Barta's bound for the Heisenberg model on an 8-site fragment of the square lattice

For 8 spins 1/2, H = Σ Sᵢ·Sⱼ over 10 bonds: 1–2, 1–4, 2–3, 2–5, 3–6, 4–5, 4–7, 5–6, 5–8, 7–8. Bound the lowest energy E with total Sᶻ = 0, and the step from E to the lowest energy with Sᶻ = 1.

Bounds are rounded outwards (lower ones down, upper ones up) unless marked “about”. Errors and the step's range come from the printed bounds.

Rotating the sublattice {1,3,5,7} by π about z (Marshall) makes every exchange element −1/2, so E ≥ min Hψ/ψ for any ψ > 0 on the 70 configurations with 4 spins down. By Lieb–Mattis the ground state has spin (4 − 4)/2 = 0, so E is its energy. If a counts antiparallel bonds, ψ = 1 has Hψ/ψ = 2.5 − a. As a is at most 10 and averages 10×2×4×4/(8×7) = 40/7, −7.5 ≤ E ≤ −3.214.

Take ψ = tᵃ with t = 1.33. Exchanging an antiparallel bond's spins adds −½t^(the change in a) to the diagonal energy. The worst configuration at each a:
a | configurations | down spins of the worst | Hψ/ψ
10 | 2 | {1,3,5,7} | −2.5 − ½(2t⁻² + 4t⁻³ + 2t⁻⁴ + 2t⁻⁵) ≥ −4.476
8 | 4 | {2,4,6,7} | −1.5 − ½(t² + 2t⁻¹ + 2t⁻² + 3t⁻³) ≥ −4.340
7 | 12 | {1,2,6,7} | −1 − ½(2t + 2 + 2t⁻¹ + t⁻²) ≥ −4.365
6 | 18 | {2,4,5,6} | −0.5 − ½(t⁴ + t + 1 + 3t⁻¹) ≥ −4.358
5 | 24 | {1,2,3,7} | −½(t⁵ + t² + t + 1 + t⁻¹) ≥ −4.507
4 | 6 | {1,2,4,5} | 0.5 − ½(2t³ + 2t²) ≥ −3.622
3 | 4 | {1,2,3,6} | 1 − ½(2t³ + t²) ≥ −2.238
So E ≥ −4.507. Raising t worsens the row a = 5, and lowering it a = 10. Numerically, those values of a hold 11% and 33% of the true state's weight.

For comparison, H is the sum of the stars of 2 and 4 bonds around {1,3,5,7}, with the minima −(2 + 2)/4 and −(4 + 2)/4, so E ≥ −3×1 − 1.5 = −4.5.

The eigenvector certifies −4.21909 ≤ E ≤ −4.21908. Barta's and Rayleigh's bounds, each optimized, with parameters counted after symmetry and errors relative to that upper end:
  tᵃ (1 parameter): −4.486 (6.3%) and −4.096 (2.9%)
  a factor per bond (5 parameters): −4.411 (4.5%) and −4.184 (0.83%)
  + pairs at distance 2 (11 parameters): −4.261 (0.99%) and −4.2173 (0.042%)
  + all pairs (11 parameters): −4.261 (0.99%) and −4.2173 (0.042%)
Rayleigh's best t is about 1.444, and at its unrounded value Barta's bound is about −5.7.

With 3 spins down, such functions give [−3.671, −3.5423]. So by them alone the singlet–triplet gap lies between −3.671 + 4.2173 = 0.5463 and −3.5423 + 4.261 = 0.7187. That sector's eigenvector certifies [−3.55129, −3.55128], and the two eigenvectors narrow the difference to [0.66779, 0.66781].